The best order of 6 unequal line charges in a linear harmonic trap

6 classical particles move on the x axis: 1 of kind A (charge q = 2, trap energy x²), 2 of kind B (charge q = 3, trap energy 1.5x²), 2 of kind C (charge q = 6, trap energy 3x²) and 1 of kind D (charge q = 9, trap energy 4.5x²). A pair at distance r adds −qq′ ln r. Find the order in the ground state, and enclose its energy E₀.

Bounds, including the cost of other orders, are rounded outwards (lower ones down, upper ones up), and the closest rival's energy down and its slack up. Percentages come from the printed bounds.

Clusters first. Write each trap energy as kx²/2. The k total 29, so Lagrange's identity bounds the trap energy below by Σ_pairs kk′r²/58, and each pair can be minimized alone.
pair | number | energy | best r | minimum
AB | 2 | (3/29)r² − 6 ln r | 5.385 | −7.1019
AC | 2 | (6/29)r² − 12 ln r | 5.385 | −14.2038
AD | 1 | (9/29)r² − 18 ln r | 5.385 | −21.3057
BB | 1 | (9/58)r² − 9 ln r | 5.385 | −10.6528
BC | 4 | (9/29)r² − 18 ln r | 5.385 | −21.3057
BD | 2 | (27/58)r² − 27 ln r | 5.385 | −31.9585
CC | 1 | (18/29)r² − 36 ln r | 5.385 | −42.6113
CD | 2 | (27/29)r² − 54 ln r | 5.385 | −63.9170
So E₀ ≥ −394.16. The sum of a triple's three such pair energies has the minimum (certified as below) ABB −22.558 (×1), ACB −39.513 (×4), ADB −56.853 (×2), ACC −65.841 (×1), ADC −93.333 (×2), BCB −48.927 (×2), BDB −69.573 (×1), BCC −77.924 (×2), BDC −108.474 (×4), CDC −155.106 (×1). Each pair lies in 4 triples, and dividing the total by 4 gives E₀ ≥ −364.78. The 15 clusters of 4, divided by 6, give −343.35. The 6 clusters of 5, divided by 4, give −327.73.

In a fixed order each pair energy is convex in x′ − x, so it lies above its tangent at trial positions, a constant force qq′/r. The particles then decouple. With G the net force on one from the others, minimizing kx²/2 − Gx gives E ≥ E_trial − Σ (kx − G)²/(2k) for that whole order. Take ABCDCB at −6.01, −4.51, −2.48, 0.4, 3.35, 5.6. For each later particle, a row gives the distance, the pair energy and the force on that particle.
A₁ | 1.5, −2.4328, 4 | 3.53, −15.1356, 3.399 | 6.41, −33.4415, 2.808 | 9.36, −26.8373, 1.282 | 11.61, −14.7112, 0.517
B₂ | 2.03, −12.7446, 8.867 | 4.91, −42.9644, 5.499 | 7.86, −37.1122, 2.29 | 10.11, −20.8217, 0.89
C₃ | 2.88, −57.1207, 18.75 | 5.83, −63.4686, 6.175 | 8.08, −37.6091, 2.228
D₄ | 2.95, −58.4175, 18.305 | 5.2, −44.5138, 5.192
C₅ | 2.25, −14.5967, 8
particle | G | kx | slack
A₁ | −12.006 | −12.02 | 4.9×10⁻⁵
B₂ | −13.546 | −13.53 | 4.3×10⁻⁵
C₃ | −14.887 | −14.88 | 4.1×10⁻⁶
D₄ | 3.56 | 3.6 | 8.9×10⁻⁵
C₅ | 20.052 | 20.1 | 0.00019
B₆ | 16.827 | 16.8 | 0.00012
The rows' pair energies sum to −92.5584 − 113.6429 − 158.1984 − 102.9313 − 14.5967, and the trap adds 166.5090. The minimum for ABCDCB is therefore in [−315.4192, −315.4186].

trial for ABCDCB | lower | upper | gap/(Σ_pairs qq′)
equal spacing 2.3 from −6.35, matched to the equilibrium | −335 | −306 | 8.7%
equilibrium rounded to 0.1 | −315.485 | −315.394 | 0.027%
equilibrium rounded to 0.01 | −315.41920 | −315.41869 | 0.00015%
equilibrium rounded to 0.001 | −315.418913 | −315.418901 | 3.6×10⁻⁶%
Here Σ_pairs qq′ = 333. Measured from the final upper bound, the cluster bounds leave 24%, 15%, 8.4% and 3.7%.

The closest rival, BACDCB, taken at −5.69, −4.27, −2.48, 0.4, 3.35, 5.6, has the unbalanced forces 0.015, 0.024, 0.039, −0.06, −0.054, 0.025, so it can't go below its energy less its slack, −315.206 − 0.001 = −315.207. Certifying all 90 orders (up to reflection) at their equilibria, in interval arithmetic, took 0.1 s. The table has the lowest 14 and the highest two.
rank | order | spacings | E, at least
1 | ABCDCB | 1.50, 2.03, 2.88, 2.95, 2.26 | −315.418906
2 | BACDCB | 1.42, 1.79, 2.88, 2.95, 2.25 | −315.207
3 | ACDCBB | 2.12, 3.00, 2.86, 1.97, 1.64 | −315.195
4 | ABDCCB | 1.52, 2.51, 2.86, 2.46, 2.24 | −315.149
5 | ACCDBB | 2.10, 2.50, 2.85, 2.45, 1.67 | −315.132
6 | BADCCB | 1.45, 2.26, 2.86, 2.46, 2.24 | −314.961
7 | ACBDCB | 2.09, 1.95, 2.30, 2.94, 2.25 | −314.946
8 | BCADCB | 2.23, 1.72, 2.09, 2.94, 2.25 | −314.892
9 | ACDBCB | 2.12, 2.99, 2.29, 1.92, 2.23 | −314.846
10 | ABCCDB | 1.49, 2.01, 2.40, 2.89, 2.77 | −314.644
11 | BACCDB | 1.41, 1.77, 2.39, 2.89, 2.77 | −314.428
12 | ABCDBC | 1.50, 2.03, 2.87, 2.35, 2.08 | −314.41
13 | ABBDCC | 1.48, 1.49, 2.34, 2.87, 2.65 | −314.34
14 | BACDBC | 1.42, 1.79, 2.87, 2.35, 2.08 | −314.20
89 | CCABBD | 2.59, 1.58, 1.10, 1.30, 2.37 | −309.79
90 | CCBABD | 2.59, 1.79, 1.09, 1.11, 2.36 | −309.77
The first equilibrium's energy is at most −315.418905. So −315.418906 ≤ E₀ ≤ −315.418905, and the ground state is ABCDCB. Any inequivalent order costs at least 0.21 more, about 0.063% of Σ_pairs qq′.